Ground-state bootstrap of coupled anharmonic modes

On the whole of ℝ², with ħ = 1, H = ½(p_x² + p_y²) + V and
  V = −x² + x⁴ + 0.25y⁴ − 0.5x²y + 0.5x²y².
Bound the ground energy E₀ on both sides.

Bounds, including derived ones, are rounded outwards (lower ones down, upper ones up). Widths and growth factors come from the printed numbers, and keep two significant digits.

The ground state is invariant under x → −x. The partial derivatives of V are
  V_x = 4x³ + xy² − xy − 2x
  V_y = x²y + y³ − 0.5x²
Stationarity, ⟨[H, O]⟩ = 0, gives
  O = xp_x: ⟨p_x²⟩ = 4⟨x⁴⟩ + ⟨x²y²⟩ − ⟨x²y⟩ − 2⟨x²⟩
  O = yp_y: ⟨p_y²⟩ = ⟨x²y²⟩ + ⟨y⁴⟩ − 0.5⟨x²y⟩
  O = p_y: ⟨x²y⟩ + ⟨y³⟩ − 0.5⟨x²⟩ = 0
So E₀ = ⟨ε⟩, with ε = 3x⁴ + 1.5x²y² + 0.75y⁴ − 1.25x²y − 2x².

Every state has ⟨O†O⟩ ≥ 0, and the ground state also has ⟨O†[H, O]⟩ ≥ 0, as O cannot lower its energy. For O = ∂_x + W, with a polynomial W, these are ⟨P⟩ ≥ 0 and ⟨N⟩ ≥ 0, where
  P = xV_x + W² − W_x, N = ½V_xx − 2WV_x + 0.5|∇W|², and likewise in the other variables.

From below:
  O = ∂_x + 0.8x: P₁ = 4x⁴ + x²y² − x²y − 1.36x² − 0.8
  O = ∂_y + y − 0.3x² + 0.1y²: P₂ = 0.09x⁴ + 0.94x²y² + 1.01y⁴ − 1.1x²y + 0.2y³ + y² − 0.2y − 1
  ε − 0.5P₁ − 0.5P₂ = 0.955x⁴ + 0.53x²y² + 0.245y⁴ − 0.2x²y − 0.1y³ − 1.32x² − 0.5y² + 0.1y + 0.9
This equals 0.35 + vᵀGv, where the positive pivots of G's Gaussian elimination show that it is a sum of squares:
  v = (y², x², y, 1), G = [0.245, 0.265, −0.05, −0.28; 0.265, 0.955, −0.1, −0.66; −0.05, −0.1, 0.06, 0.05; −0.28, −0.66, 0.05, 0.55], pivots ≈ 0.25, 0.67, 0.047, 0.018
Hence E₀ ≥ 0.35.

From above:
  O = ∂_x + 2.9x: N₃ = −23.2x⁴ − 5.8x²y² + 5.8x²y + 17.6x² + 0.5y² − 0.5y + 3.205
  O = ∂_y + 1.7y: N₄ = −3.4x²y² − 3.4y⁴ + 1.7x²y + 0.5x² + 1.5y² + 1.445
  −ε − 0.14N₃ − 0.28N₄ − 0.02V_y = 0.248x⁴ + 0.264x²y² + 0.202y⁴ − 0.058x²y − 0.02y³ − 0.594x² − 0.49y² + 0.07y − 0.8533
This equals −1.3 + vᵀGv:
  v = (y², x², y, 1), G = [0.202, 0.132, −0.01, −0.25; 0.132, 0.248, −0.029, −0.297; −0.01, −0.029, 0.01, 0.035; −0.25, −0.297, 0.035, 0.4467], pivots ≈ 0.20, 0.16, 0.0064, 0.024
Hence E₀ ≤ 1.3.

Give weight 1 to x and y and weight 2 to each momentum. Both conditions, for all O up to a total weight, and stationarity, for products of two such O, form a semidefinite program in the moments. Its least and greatest ⟨H⟩ bound E₀, and its duals are checked exactly. The width between the bounds is relative to the zero-point energy, E₀ − min V ≈ 1.13.

constraints | free moments | lower | upper | width | seconds
⟨V⟩ with position moments only | 8 | −0.3073 | none | — | 0.02
weight 2, without ⟨O†[H, O]⟩ ≥ 0 | 7 | 0.408 | none | — | 0.03
weight 2 (8 operators) | 10 | 0.408 | 1.259 | 0.75 | 0.03
weight 3 (16 operators) | 20 | 0.8154 | 0.906 | 0.080 | 0.06
weight 4 (30 operators) | 30 | 0.822901 | 0.8251 | 0.0019 | 0.1
weight 5 (50 operators) | 48 | 0.82295238 | 0.8229599 | 6.7×10⁻⁶ | 0.6
weight 6 (80 operators) | 65 | 0.82295257 | 0.82295264 | 6.2×10⁻⁸ | 3

Trial states give E₀ ≤ 0.8278 (Hartree product) and E₀ ≤ 0.82295258 (44 oscillator states a variable). The bootstrap's upper bound passes the first at weight 4.

With constraints left out at weight 4, each bound's distance from the opposite end of the best interval, [0.82295257, 0.82295258], grows by the factor in brackets:

restriction | lower | upper
momenta appear in no product | 0.808 (×290) | 1.247 (×200)
no product of two momenta | 0.82247 (×9.4) | 0.8255 (×1.2)
no O above weight 2 mixes variables | 0.8171 (×110) | 0.847 (×11)
⟨O†O⟩ only to weight 3 | 0.8171 (×110) | 0.860 (×17)
no O of weight 4 acts on y | 0.8214 (×30) | 0.856 (×15)

The same constraints bound other means. The further columns are uncertified.

mean of | certified at weight 4 | a loose optimum at weight 2, without ⟨O†[H, O]⟩ ≥ 0 | Hartree product state
y | [0.1155, 0.1167] | 0.15 | 0.12
x² | [0.3643, 0.3671] | 0.5919 | 0.36
y² | [0.42532, 0.42628] | 0.49 | 0.42
x²y² | [0.1495, 0.1511] | 0.29 | 0.15
x⁴ | [0.3414, 0.3432] | 0.3503 | 0.34
p_x² | [0.7316, 0.7343] | 0.42 | 0.73

The loose optimum has ⟨x⁴⟩/⟨x²⟩² = 1.00, as if |x| took a single value, while the true ratio is in [2.533, 2.587]. The covariance of x² and y² is in [−0.0070, −0.0038], so they are anticorrelated. O = x + 0.09xy − 0.1x³ − 0.04xy² has zero mean, ⟨O[H, O]⟩ ≤ 0.403 and ⟨O²⟩ ≥ 0.2997, so E₁ − E₀ ≤ 1.345 (diagonalization gives 1.201).